A lower bound worked in full for borylacetylene (H₂BCCH), (4e, 4o)

The model geometry is planar C2v, with these bond lengths in Å: C1–C2 1.22; B–C2 1.51; C1–H1 1.07; B–H2, B–H3 1.20. Angles: C2–C1–H1 180°, C1–C2–B 180°, H2–B–C2 120°. H is the Coulomb Hamiltonian of 4 electrons in the 4 natural orbitals of a ¹A₁ CASSCF/cc-pVDZ solution, with 8 inner orbitals (7 a₁, 1 b₂) kept full.

Orbitals (C2v labels; main atomic weights):
1 (b₂): in-plane π(C1–C2); C1 2p 53%, C2 2p 46%
2 (b₁): π(C1–C2); C2 2p 51%, C1 2p 44%
3 (b₁): π*(C1–C2); C1 2p 56%, C2 2p 40%
4 (b₂): in-plane π*(C1–C2); C2 2p 51%, C1 2p 47%

With E_pq = Σ_σ a†_pσ a_qσ, and leaving out the constant energy of the nuclei and inner orbitals, H = Σ h_pq E_pq + ½ Σ (pq|rs)(E_pq E_rs − δ_qr E_ps). The integrals below, rounded to whole millihartrees (mEh), define this finite model, whose lower bounds say nothing about the continuum. Those not related to them by permutation symmetry are zero.
h₁₁ = −1717, h₂₂ = −1704, h₃₃ = −1401, h₄₄ = −1380, h₁₄ = 1, h₂₃ = −23
(11|11) = 477, (22|22) = 457, (33|33) = 500, (44|44) = 516, (11|22) = 428, (11|33) = 441, (11|44) = 482, (22|33) = 464, (22|44) = 439, (33|44) = 467
(12|12) = 18, (13|13) = 13, (14|14) = 138, (23|23) = 134, (24|24) = 13, (34|34) = 19
(11|14) = −11, (11|23) = 16, (12|13) = 2, (12|24) = 1, (12|34) = −17, (13|24) = −13, (13|34) = −3, (14|22) = 7, (14|23) = −109, (14|33) = −15, (14|44) = −2, (22|23) = −1, (23|33) = 22, (23|44) = 6

Enclose its lowest singlet energy E by a trial state and a certificate short enough to check.

Energy bounds are rounded outwards (lower ones down, upper ones up), and floors on eigenvalues and the certificate's constant are rounded down. Gaps come from the printed energies.

The determinant Φ with occupations |2200⟩ has E₀ = 2h₁₁ + 2h₂₂ + (11|11) + (22|22) + 4(11|22) − 2(12|12) = −4232. These orthogonal functions have its spin:
E₃₂E₄₁Φ, with squared norm 4 and coupling to Φ −2(13|24) + 4(14|23) = −410
E₄₁²Φ/2, with coupling to Φ (14|14) = 138, lies −2h₁₁ + 2h₄₄ − (11|11) + (44|44) − 4(11|22) + 4(22|44) + 2(12|12) − 2(24|24) = 767 above it
E₃₂²Φ/2, with coupling to Φ (23|23) = 134
E₃₁²E₄₂²Φ/4, with coupling to Φ 0
On Φ and these, H − E₀ has the lower triangle [0; −410, 3966; 138, −402, 767; 134, −402, 0, 711; 0, −410, 134, 138, 1516]. The coefficients 1, 0.07, −0.14, −0.14, 0.04 give E ≤ −4232 − 72.3162/1.0604 ≤ −4300.19. Full CI, which is numerically exact, gives E ≤ −4302.332, so the correlation energy E₀ − E is 70.332 mEh.

On 4 electrons, H is a sum over pairs of K = (h + h′)/3 + v, where h and h′ act on the pair's two electrons and v is their repulsion. A singlet has on average 3 singlet and 3 triplet pairs. Each costs at least K's lowest eigenvalue for its spin (the D condition). The normalized pair 11 has 2×(−1717)/3 + 477 = −667.7, and 12 has (−1717 − 1704)/3 + 428 ± 18. Here are K's blocks, as rounded lower triangles, each with a floor on its eigenvalues that was proved by exact elimination.
Singlet 11, 14, 22, 23, 33, 44: [−667.7; −15.1, −412.3; 18.0, 1.4, −679.0; 2.8, −30.0, −12.3, −437.0; 13.0, −4.2, 134.0, 20.3, −434.0; 138.0, −2.4, 13.0, 0, 19.0, −404.0] ≥ −744.2
Singlet 12, 13, 24, 34: [−694.3; 10.3, −585.3; 8.3, −126.0, −576.0; −122.0, −17.7, −1.7, −441.0] ≥ −745.0
Triplet 12, 13, 24, 34: [−730.3; 6.3, −611.3; −6.3, 92.0, −602.0; 96.0, 11.7, −1.7, −479.0] ≥ −763.3
Triplet 14, 23: [−688.3; −4.0, −705.0] ≥ −706.0
So E ≥ −3×745.0 − 3×763.3 = −4524.9, a gap of 316% of the correlation energy.

Holes give the Q condition. The full shell has the Fock elements F₁₁ = −1717 + 477 + 2×428 − 18 + 2×441 − 13 + 2×482 − 138 = 1293, F₂₂ = −1704 + 457 + 2×428 − 18 + 2×464 − 134 + 2×439 − 13 = 1250, F₃₃ = −1401 + 500 + 2×441 − 13 + 2×464 − 134 + 2×467 − 19 = 1677, F₄₄ = −1380 + 516 + 2×482 − 138 + 2×439 − 13 + 2×467 − 19 = 1742, F₁₄ = −26 and F₂₃ = 40, and the energy tr(h + F) = −240. Its 4 holes have −F for h and the same repulsion, and form 3 singlet and 3 triplet pairs.
Singlet 11, 14, 22, 23, 33, 44: [−385.0; −3.3, −391.7; 18.0, 1.4, −376.3; 2.8, −30.0, −20.3, −377.7; 13.0, −4.2, 134.0, 12.3, −618.0; 138.0, 9.4, 13.0, 0, 19.0, −645.3] ≥ −708.5
Singlet 12, 13, 24, 34: [−401.7; 4.7, −536.0; 16.7, −126.0, −545.3; −122.0, −9.3, −7.3, −653.7] ≥ −703.9
Triplet 12, 13, 24, 34: [−437.7; 0.7, −562.0; −14.7, 92.0, −571.3; 96.0, 3.3, −7.3, −691.7] ≥ −724.2
Triplet 14, 23: [−667.7; −4.0, −645.7] ≥ −668.5
So E ≥ −240 − 3×708.5 − 3×724.2 = −4538.1, a gap of 335%.

Subtracting squares first does better. Let γ_pq = ⟨E_pq⟩ and Γ_pq,rs = Σ_στ ⟨a†_pσ a†_qτ a_sτ a_rσ⟩ = Γ_qp,sr = Γ_rs,pq in a real state, so that ⟨H⟩ = Σ h_pq γ_pq + ½ Σ (pr|qs) Γ_pq,rs. ‖B‖² is ⟨B†B⟩ summed over any spin components, P†_pq = a†_p↑a†_q↓ + a†_q↑a†_p↓ (one term if p = q), and σ_pq = a†_p σ a_q with Pauli's matrices.
s₁ = ‖E₁₄ − 0.91E₂₃ − 0.3E₃₂ + 0.28E₄₁‖² = 0.0784γ₁₁ + 0.09γ₂₂ + 0.8281γ₃₃ + γ₄₄ + 1.0784Γ₁₄,₄₁ + 0.9181Γ₂₃,₃₂ + 0.56Γ₁₁,₄₄ − 1.1096Γ₁₂,₄₃ − 1.988Γ₁₃,₄₂ + 0.546Γ₂₂,₃₃
s₂ = ‖P†₁₁ + 0.83P†₂₂ + 0.17P†₄₄ + 0.15P†₃₃‖² = 1.7403 − γ₁₁ − 0.6889γ₂₂ − 0.0225γ₃₃ − 0.0289γ₄₄ + 0.5Γ₁₁,₁₁ + 0.34445Γ₂₂,₂₂ + 0.01125Γ₃₃,₃₃ + 0.01445Γ₄₄,₄₄ + 0.83Γ₁₁,₂₂ + 0.15Γ₁₁,₃₃ + 0.17Γ₁₁,₄₄ + 0.1245Γ₂₂,₃₃ + 0.1411Γ₂₂,₄₄ + 0.0255Γ₃₃,₄₄
s₃ = ‖E₃₄ − 0.94E₂₁ − 0.6E₄₃ + 0.57E₁₂‖² = 0.8836γ₁₁ + 0.3249γ₂₂ + 0.36γ₃₃ + γ₄₄ + 1.2085Γ₁₂,₂₁ + 1.36Γ₃₄,₄₃ − 1.0716Γ₁₁,₂₂ − 2.564Γ₁₃,₂₄ + 2.268Γ₁₄,₂₃ − 1.2Γ₃₃,₄₄
s₄ = ‖P†₁₁ − 0.39P†₁₄ + 0.16P†₄₄‖² = 1.3298 − 1.1521γ₁₁ − 0.1777γ₄₄ + 0.9048γ₁₄ + 0.5Γ₁₁,₁₁ + 0.1521Γ₁₄,₁₄ + 0.1521Γ₁₄,₄₁ + 0.0128Γ₄₄,₄₄ − 0.78Γ₁₁,₁₄ + 0.16Γ₁₁,₄₄ − 0.1248Γ₁₄,₄₄
s₅ = ‖E₂₄ − 0.96E₁₃ − 0.02E₂₁‖² = 0.0004γ₁₁ + 0.9216γ₃₃ + γ₄₄ − 0.04γ₁₄ + 0.0004Γ₁₂,₂₁ + 0.9216Γ₁₃,₃₁ + Γ₂₄,₄₂ + 0.0384Γ₁₁,₂₃ − 0.04Γ₁₂,₂₄ − 1.92Γ₁₄,₃₂
s₆ = ‖σ₁₄ − 0.87σ₂₃ + 0.18σ₃₂ − 0.18σ₄₁‖² = 0.0972γ₁₁ + 0.0972γ₂₂ + 2.2707γ₃₃ + 3γ₄₄ − 2.0648Γ₁₄,₁₄ − 1.0324Γ₁₄,₄₁ − 1.5786Γ₂₃,₂₃ − 0.7893Γ₂₃,₃₂ + 1.08Γ₁₁,₄₄ − 1.3464Γ₁₂,₃₄ − 0.6732Γ₁₂,₄₃ + 3.6096Γ₁₃,₂₄ + 1.8048Γ₁₃,₄₂ + 0.9396Γ₂₂,₃₃
s₇ = ‖E₁₃ + 0.97E₂₄ + 0.59E₂₁‖² = 0.3481γ₁₁ + γ₃₃ + 0.9409γ₄₄ + 1.1446γ₁₄ + 0.3481Γ₁₂,₂₁ + Γ₁₃,₃₁ + 0.9409Γ₂₄,₄₂ + 1.18Γ₁₁,₂₃ + 1.1446Γ₁₂,₂₄ + 1.94Γ₁₄,₃₂
s₈ = ‖E₁₂ − 0.83E₄₃ + 0.59E₂₁ − 0.52E₃₄‖² = 0.3481γ₁₁ + γ₂₂ + 0.6889γ₃₃ + 0.2704γ₄₄ + 1.3481Γ₁₂,₂₁ + 0.9593Γ₃₄,₄₃ + 1.18Γ₁₁,₂₂ − 2.2736Γ₁₃,₂₄ − 2.0194Γ₁₄,₂₃ + 0.8632Γ₃₃,₄₄
s₉ = ‖P†₂₂ − 0.51P†₂₃ + 0.13P†₃₃‖² = 1.5371 − 1.2601γ₂₂ − 0.277γ₃₃ + 1.1526γ₂₃ + 0.5Γ₂₂,₂₂ + 0.2601Γ₂₃,₂₃ + 0.2601Γ₂₃,₃₂ + 0.00845Γ₃₃,₃₃ − 1.02Γ₂₂,₂₃ + 0.13Γ₂₂,₃₃ − 0.1326Γ₂₃,₃₃
s₁₀ = ‖E₂₃ + 0.92E₁₄ − 0.04E₄₁ − 0.01E₃₂‖² = 0.0016γ₁₁ + 0.0001γ₂₂ + γ₃₃ + 0.8464γ₄₄ + 0.848Γ₁₄,₄₁ + 1.0001Γ₂₃,₃₂ − 0.0736Γ₁₁,₄₄ − 0.0984Γ₁₂,₄₃ + 1.8408Γ₁₃,₄₂ − 0.02Γ₂₂,₃₃

In ⟨H⟩ − 175s₁ − 36s₂ − 25s₃ − 41.2s₄ − 39.4s₅ − 15s₆ − 2s₇ − 11s₈ − 28.7s₉ − 49s₁₀, these coefficients change:
constant: −1.7403×36 − 1.3298×41.2 − 1.5371×28.7 ≥ −161.56
γ₁₁: −1717 − 0.0784×175 + 36 − 0.8836×25 + 1.1521×41.2 − 0.0004×39.4 − 0.0972×15 − 0.3481×2 − 0.3481×11 − 0.0016×49 ≈ −1675.42
γ₂₂: −1704 − 0.09×175 + 0.6889×36 − 0.3249×25 − 0.0972×15 − 11 + 1.2601×28.7 − 0.0001×49 ≈ −1679.37
γ₃₃: −1401 − 0.8281×175 + 0.0225×36 − 0.36×25 − 0.9216×39.4 − 2.2707×15 − 2 − 0.6889×11 + 0.277×28.7 − 49 ≈ −1675.11
γ₄₄: −1380 − 175 + 0.0289×36 − 25 + 0.1777×41.2 − 39.4 − 3×15 − 0.9409×2 − 0.2704×11 − 0.8464×49 ≈ −1702.37
γ₁₄: 2 − 0.9048×41.2 + 0.04×39.4 − 1.1446×2 ≈ −35.99
γ₂₃: −46 − 1.1526×28.7 ≈ −79.08
Γ₁₁,₁₁: 238.5 − 0.5×36 − 0.5×41.2 = 199.9
Γ₁₂,₂₁: 18 − 1.2085×25 − 0.0004×39.4 − 0.3481×2 − 1.3481×11 ≈ −27.75
Γ₁₃,₃₁: 13 − 0.9216×39.4 − 2 ≈ −25.31
Γ₁₄,₁₄: 482 − 0.1521×41.2 + 2.0648×15 ≈ 506.71
Γ₁₄,₄₁: 138 − 1.0784×175 − 0.1521×41.2 + 1.0324×15 − 0.848×49 ≈ −83.05
Γ₂₂,₂₂: 228.5 − 0.34445×36 − 0.5×28.7 ≈ 201.75
Γ₂₃,₂₃: 464 + 1.5786×15 − 0.2601×28.7 ≈ 480.21
Γ₂₃,₃₂: 134 − 0.9181×175 + 0.7893×15 − 0.2601×28.7 − 1.0001×49 ≈ −71.3
Γ₂₄,₄₂: 13 − 39.4 − 0.9409×2 ≈ −28.28
Γ₃₃,₃₃: 250 − 0.01125×36 − 0.00845×28.7 ≈ 249.35
Γ₃₄,₄₃: 19 − 1.36×25 − 0.9593×11 ≈ −25.55
Γ₄₄,₄₄: 258 − 0.01445×36 − 0.0128×41.2 ≈ 256.95
Γ₁₁,₁₄: −22 + 0.78×41.2 ≈ 10.14
Γ₁₁,₂₂: 18 − 0.83×36 + 1.0716×25 − 1.18×11 = 1.93
Γ₁₁,₂₃: 4 − 0.0384×39.4 − 1.18×2 ≈ 0.13
Γ₁₁,₃₃: 13 − 0.15×36 = 7.6
Γ₁₁,₄₄: 138 − 0.56×175 − 0.17×36 − 0.16×41.2 − 1.08×15 + 0.0736×49 ≈ 14.69
Γ₁₂,₂₄: 2 + 0.04×39.4 − 1.1446×2 ≈ 1.29
Γ₁₂,₃₄: −26 + 1.3464×15 ≈ −5.8
Γ₁₂,₄₃: −218 + 1.1096×175 + 0.6732×15 + 0.0984×49 ≈ −8.9
Γ₁₃,₂₄: −34 + 2.564×25 − 3.6096×15 + 2.2736×11 ≈ 0.97
Γ₁₃,₄₂: −218 + 1.988×175 − 1.8048×15 − 1.8408×49 ≈ 12.63
Γ₁₄,₂₃: −34 − 2.268×25 + 2.0194×11 ≈ −68.49
Γ₁₄,₃₂: −26 + 1.92×39.4 − 1.94×2 ≈ 45.77
Γ₁₄,₄₄: −4 + 0.1248×41.2 ≈ 1.14
Γ₂₂,₂₃: −2 + 1.02×28.7 ≈ 27.27
Γ₂₂,₃₃: 134 − 0.546×175 − 0.1245×36 − 0.9396×15 − 0.13×28.7 + 0.02×49 ≈ 17.12
Γ₂₂,₄₄: 13 − 0.1411×36 ≈ 7.92
Γ₂₃,₃₃: 44 + 0.1326×28.7 ≈ 47.81
Γ₃₃,₄₄: 19 − 0.0255×36 + 1.2×25 − 0.8632×11 ≈ 38.59
Sharing each, unrounded, among its equal moments gives new integrals, and a new K.
Singlet 11, 14, 22, 23, 33, 44: [−717.15; −1.32, −702.28; 1.93, 1.41, −716.08; 0.09, −11.36, 0.65, −709.24; 7.60, −4.24, 17.12, 15.16, −618.03; 14.69, −7.68, 7.92, 0, 38.59, −621.01] ≥ −719.81
Singlet 12, 13, 24, 34: [−718.02; 4.82, −701.15; 1.64, 6.80, −716.53; −7.35, −24.00, −7.18, −684.38] ≥ −719.83
Triplet 12, 13, 24, 34: [−662.51; 0.82, −650.53; −0.36, −5.83, −659.96; 1.55, 18.00, −7.18, −633.27] ≥ −663.07
Triplet 14, 23: [−536.17; −57.13, −566.65] ≥ −610.54
So E ≥ −161.56 − 3×719.83 − 3×663.07 = −4310.26, a gap of 11%, and with the short trial state −4310.26 ≤ E ≤ −4300.19.

What each square buys, with the weights optimized afresh each time:
square | E ≥ with those up to it | E ≥ with all but it
s₁ | −4354.4 | −4504
s₂ | −4342.3 | −4321.7
s₃ | −4329.3 | −4328.1
s₄ | −4324.3 | −4322.4
s₅ | −4323.7 | −4314.5
s₆ | −4320.3 | −4312.9
s₇ | −4319.8 | −4309.0
s₈ | −4318.8 | −4319.8
s₉ | −4314.3 | −4318.6
s₁₀ | −4308.1 | −4314.3

A semidefinite program over all squares of aa, a†a† and a†a (DQG) certifies −4304.71 (a gap of 3.4%, in 0.02 s). Adding T1 and T2′, the sums of two squares of cubic operators whose three-electron terms cancel, gives −4303.008 (a gap of 0.96%, in 0.07 s).